Bound states of a waveguide junction with three leads

· · A → · · ·
· · B · · · ·
← C D E F G H
· I J · · ↓ ·

The lettered columns are 3, 2, 3, 2, 1 and 2 wide, and the rows, from the top, 1, 1, 3 and 1 high. Each arrow continues its row or column to infinity. With hard walls, bound the eigenvalues λₙ of −∇² below the continuum.

Bounds are rounded outwards (lower ones down, upper ones up). Gaps and binding energies come from the printed numbers.

The leads are 1 and 3 wide, so the continuum's edge is π²/9 = 1.096623. Hersch's method gives each shared border its own number p, and adds p∫ψ² over that border to the energy on one side and −p∫ψ² on the other, which changes nothing in total. Each piece then separates into intervals with these Robin coefficients at their ends (∞ at walls), and λ₁ is at least the lowest piece's level. The table gives each interval's two coefficients and its ground state, with rounded constants and coordinates measured within the piece, and adds up the exact levels, each rounded down.

piece | x ends: ground state | y ends: ground state | level ≥
A | (∞, 3.02): sin(1.36x) | (−1.35, ∞): sinh(1.06(1−y)) | 1.847 − 1.127 = 0.720
B | (∞, ∞): sin(πx/2) | (−1.32, 1.35): sinh(1.32(1−y) + 2.2) | 2.467 − 1.737 = 0.730
C | (0.61, −0.08): sin(0.286x + 0.44) | (0.86, ∞): sin(0.798(3−y)) | 0.082 + 0.636 = 0.718
D | (0.08, 0.61): cos(0.513x − 0.15) | (0.93, 1.32): sin(0.679(3−y) + 0.47) | 0.263 + 0.460 = 0.723
E | (−0.61, 0.6): cosh(0.610(3−x) + 2.4) | (∞, ∞): sin(πy/3) | −0.373 + 1.096 = 0.723
F | (−0.6, 0.52): cosh(0.608(2−x) + 1.3) | (∞, ∞): sin(πy/3) | −0.371 + 1.096 = 0.725
G | (−0.52, 0.72): sinh(0.404(1−x) + 0.64) | (3.02, ∞): sin(0.946(3−y)) | −0.164 + 0.894 = 0.730
H | (−0.72, ∞): sinh(0.600(2−x)) | (∞, ∞): sin(πy/3) | −0.361 + 1.096 = 0.735
I | (∞, 0.09): sin(0.575x) | (∞, −0.86): sin(0.639y) | 0.330 + 0.408 = 0.738
J | (−0.09, ∞): sin(0.724(2−x)) | (∞, −0.93): sin(0.455y) | 0.523 + 0.207 = 0.730

The lead at C, with p = −0.61, has π²/9 − 0.61² ≥ 0.724 and the leads at A and G, with p = −3.02, have π² − 3.02² ≥ 0.749. So λ₁ ≥ 0.718.

Cutting off a lead 1.5 widths down with a Robin wall of coefficient κ leaves a tail that costs at least its threshold minus κ². So λₙ is at least the smaller of that and the cut region's n-th level, which finite elements bound by Lehmann–Goerisch. The same functions, with tails that decay at the rate κ, give upper bounds. Binding is the edge minus the upper bound.

n | widest lead's κ | lower | upper | binding/edge | gap/binding
1 | 0.5699 | 0.771704 | 0.771714 | 29.6% | 0.0031%

Neumann cuts at the arrows' tails (Robin ones in narrower leads) leave level 2 at or above 1.118, so exactly one level lies below the edge. The maps give the trial probabilities in percent (uncertified).

n = 1, with 3% in the leads:
 · <1  ·  ·  ·  ·
 ·  1  ·  ·  ·  ·
46 37  7 <1 <1 <1
 4  2  ·  ·  ·  ·